Band bottom of a base-centred orthorhombic array of quantum dots with space group Ccce

A particle in the infinite continuum has H = −∇²/(4π²) + V. The cell is spanned by perpendicular vectors of lengths 1, 1.25 and 1.5, with the extra translation (1/2, 1/2, 0). With centres in fractional coordinates, V = −4 in balls of radius 0.12 centred at (0.15, 0.15, 0.35), (0.15, 0.35, 0.15), (0.15, 0.65, 0.65), (0.15, 0.85, 0.85), (0.35, 0.15, 0.85), (0.35, 0.35, 0.65), (0.35, 0.65, 0.15) and (0.35, 0.85, 0.35); and V = 0 elsewhere. Bound its least energy E₀.

Bounds are rounded outwards (lower ones down, upper ones up), and each term in a sum's upper bound is rounded up. Percentage widths come from the printed numbers.

The balls fill f = 16×(4π/3)×0.12³/1.875 ≈ 0.061766 of the cell. So ⟨V⟩ ≈ −0.2471, its variance is σ² ≈ 0.9272, and −4 ≤ E₀ ≤ −0.247. Wave vectors are listed in the reciprocal basis, so exp(2πi G·r) is periodic for integers G = (h, j, l) with h + j even, and |G|² = h² + 0.64j² + (4/9)l². The ground state is periodic, and every wave but the constant has kinetic energy t = |G|² ≥ 4/9. Temple's bound fails, since 4/9 − 4 doesn't exceed ⟨V⟩. Capping all those t at 4/9 lowers H to 4/9 + V minus 4/9 times the projector on the constant. So E is a lower bound if 4/9 + V − E is positive, with harmonic mean at least 4/9. At E = −3.587 that mean is 1/(0.061766/(4/9 − 0.413) + 0.938234/(4/9 + 3.587)) ≈ 0.4552.

The Fourier coefficients are V(G) = V f F S, where F = 3(sin x − x cos x)/x³ at x = 2π|G| × radius, and S is the mean of exp(−2πi G·r) over the centres. Let w sum |V(G)|² over a set of equivalent G, so that by Parseval the w total σ². Among the first shells, it vanishes for (0, 0, 1), (1, 1, 0), (0, 2, 1) and (0, 0, 3). Off the constant, H ≥ t − 4, so by the Schur complement any E below −32/9 with Σ w/(t − 4 − E) ≤ ⟨V⟩ − E is a lower bound. Try E = −3.556, with F and w calculated from unrounded values:

G | count | t | x | F | S | w | w/(t − 0.444) ≤
(0, 0, 2) | 2 | 16/9 | 1.01 | 0.903 | −0.309 | 0.00950 | 0.0072
(1, 1, 1) | 8 | 469/225 | 1.09 | 0.886 | −0.385 | 0.05679 | 0.0347
(0, 2, 0) | 2 | 2.56 | 1.21 | 0.862 | −0.309 | 0.00866 | 0.0041
(1, 1, 2) | 8 | 769/225 | 1.39 | 0.819 | 0.452 | 0.06695 | 0.0226
(2, 0, 0) | 2 | 4 | 1.51 | 0.790 | −0.309 | 0.00728 | 0.0021

The remaining 0.778, or 84% of σ², has t ≥ 976/225 and adds at most 0.1999. The total, 0.2706, is under ⟨V⟩ − E ≥ 3.3089, so E₀ ≥ −3.556, which beats −3.587.

In real space, cut out a ball of radius 0.195 around each dot, with a free (Neumann) wall, which can only lower the energy. These don't overlap, and H ≥ 0 between them. At E = −1.121 the radial solution sin(qr)/r has q ≈ 10.66, no node, and u′/u ≈ −5.13 at r = 0.12. The outer solution, with decay rate 6.652 and no slope at the wall, has the lower value −5.14 there. Joined, they make a positive u with Hu ≥ Eu, so E₀ ≥ −1.121, which is better than −3.556.

Now keep all waves below t = Λ, and write [g] for a function's matrix in them. Schur's bound subtracts ([V²] − [V]²)/(Λ − 4 − E) from [V]. Capping the kinetic energy at Λ replaces [V] by [1/(Λ + V − E)]⁻¹ − Λ + E, since a positive g is at least [1/g]⁻¹. Either way, E is a lower bound if t plus that matrix has no eigenvalue below E.

waves | Λ | Ritz (upper) | Schur | capped | width/(⟨V⟩ − E₀) | time
1 | 4/9 | −0.24 | −3.82 | −3.59 | 1842% | 4 ms
17 | 2.56 | −0.28 | −2.25 | −1.83 | 852% | 6 ms
43 | 5.64 | −0.31 | −0.91 | −0.76 | 247% | 8 ms
157 | 11.4 | −0.397 | −0.523 | −0.493 | 53% | 36 ms
399 | 21.9 | −0.424 | −0.456 | −0.452 | 15% | 0.2 s
983 | 40.3 | −0.429 | −0.441 | −0.441 | 6.6% | 2.1 s

So −0.441 ≤ E₀ ≤ −0.429. The table's percentages take ⟨V⟩ − E₀ as 0.1819. From 157 waves on, the width falls about as Λ^−1.6. The Ritz state has kinetic energy 0.28, and 18% of its weight in the balls, which fill 6.2%.

Second-order perturbation theory has Σw/t ≈ 0.0053 + 0.0272 + 0.0034 + 0.0196 + 0.0018, plus at most 0.1794. Its energy, in [−0.484, −0.304], isn't placed on either side of E₀ by these bounds.

At other strengths:

V scaled by | ⟨V⟩ | capped, one wave | E₀ from 399 waves
−1 | 0.247 | 0.024 | [0.1631, 0.1688]
0.25 | −0.062 | −0.602 | [−0.0704, −0.0695]
1 | −0.247 | −3.587 | [−0.452, −0.424]
4 | −0.988 | −15.584 | [−7.6, −6.3]